Entropy of multiple bonds with restricted valence on the square lattice

Each edge of the infinite square lattice has a bond order from 0 to 3, and the four orders at a vertex must sum to 6. All such assignments have weight 1. Bound κ = lim Z^(1/N), where Z sums these weights on a rectangle of N vertices, with the outgoing edges free. The entropy per vertex is ln κ.

Bounds are rounded outwards (lower ones down, upper ones up), and the gaps between them come from the printed numbers.

Let λₙ and μₙ be the growth factors of Z per row on an open strip and on a cylinder, with rows of n vertices. Building Z column by column instead uses a matrix S that is symmetric, because the weights are mirror symmetric. Rayleigh's principle for S, with half of a strip as trial vector, gives κ^(n−m) ≥ λₙ/λₘ for even m < n, and tr Sⁿ gives κⁿ ≤ μₙ for even n (Calkin–Wilf).

Each growth factor is the top eigenvalue of a transfer matrix T, in which a row stands for the n edges that lead to the next. Rows equivalent under spatial symmetry or exchanging 0 with 3 and 1 with 2 form one class. Entry (i, j) sums the weights of all rows of class j that can follow one of class i. Rows that are forbidden, or that nothing can follow, are left out.

With no vertices a row is one free edge, so λ₀ = 4.
Strip of 1, on 0, 1: T = [5 5; 5 7], so λ₁ = 6 + √26 ≈ 11.099.
Strip of 2, on 00, 01, 02, 03, 11, 12: T = [5 8 6 2 5 4; 4 9 7 2 5 5; 3 7 7 3 4 4; 2 4 6 4 2 2; 5 10 8 2 7 6; 4 10 8 2 6 6] maps (43, 46, 39, 26, 55, 52) to (1352, 1446, 1230, 822, 1736, 1638), so 1446/46 ≤ λ₂ ≤ 822/26. Numerically, λ₂ ≈ 31.500.
Cylinder of 2, joined both ways round, on 00, 01, 02, 03, 11, 12: T = [5 0 0 0 5 0; 0 6 0 0 0 3; 0 0 7 0 0 0; 0 0 0 4 0 0; 5 0 0 0 7 0; 0 6 0 0 0 4] has the characteristic factor x² − 12x + 10, so μ₂ = 6 + √26 ≈ 11.099.
Cylinder of 3, on 000, 001, 002, 003, 011, 012, 013, 022, 111, 112: T = [1 3 0 3 3 6 0 3 1 3; 1 2 3 0 3 4 4 2 1 3; 0 3 2 1 1 4 4 1 1 2; 1 0 1 2 2 2 2 2 0 1; 1 3 1 2 3 6 2 3 1 3; 1 2 2 1 3 4 3 2 1 3; 0 2 2 1 1 3 3 1 1 2; 1 2 1 2 3 4 2 2 1 3; 1 3 3 0 3 6 6 3 1 3; 1 3 2 1 3 6 4 3 1 3] maps (18, 18, 14, 9, 19, 17, 12, 16, 22, 21) to (391, 386, 306, 199, 420, 369, 259, 352, 478, 449), so 449/21 ≤ μ₃ ≤ 199/9. Numerically, μ₃ ≈ 21.717.

Each eigenvalue lies between a Rayleigh quotient and the largest ratio (Tv)ᵢ/vᵢ of a positive vector (Collatz–Wielandt), and what follows uses those enclosures unrounded, or the exact values. The table takes the best m, and gives the least gap so far in ln κ over the entropy, Δ ≈ 1.1 per vertex. The time at n = 5 includes finding μ₅.
n | m | κ ≥ | κ ≤ | gap/Δ | time
1 | 0 | 2.7747 | – | – | <0.01 s
2 | 0 | 2.8062 | 3.3316 | 16% | <0.01 s
3 | 2 | 2.8576 | – | 14% | <0.01 s
4 | 2 | 2.8619 | 2.9774 | 3.6% | <0.01 s
5 | 4 | 2.8711 | – | 3.3% | 0.02 s
6 | 4 | 2.8725 | 2.9237 | 1.6% | 0.1 s
7 | 6 | 2.8757 | – | 1.5% | 0.09 s
8 | 6 | 2.8764 | 2.9054 | 0.91% | 2 s
9 | 8 | 2.8779 | – | 0.86% | 3 s

Parity matters here: μ₃^(1/3) = 2.790 is below κ.

Altogether 2.8779 ≤ κ ≤ 2.9054, so 1.0570 ≤ ln κ ≤ 1.0666. With activities exp(∓0.2/2) for state 3, μ₈ gives κ ≤ 2.7981 and κ ≤ 3.0227. By convexity, with κ ≥ 2.8779, its share ρ of the edges obeys 0.14 ≤ ρ ≤ 0.25.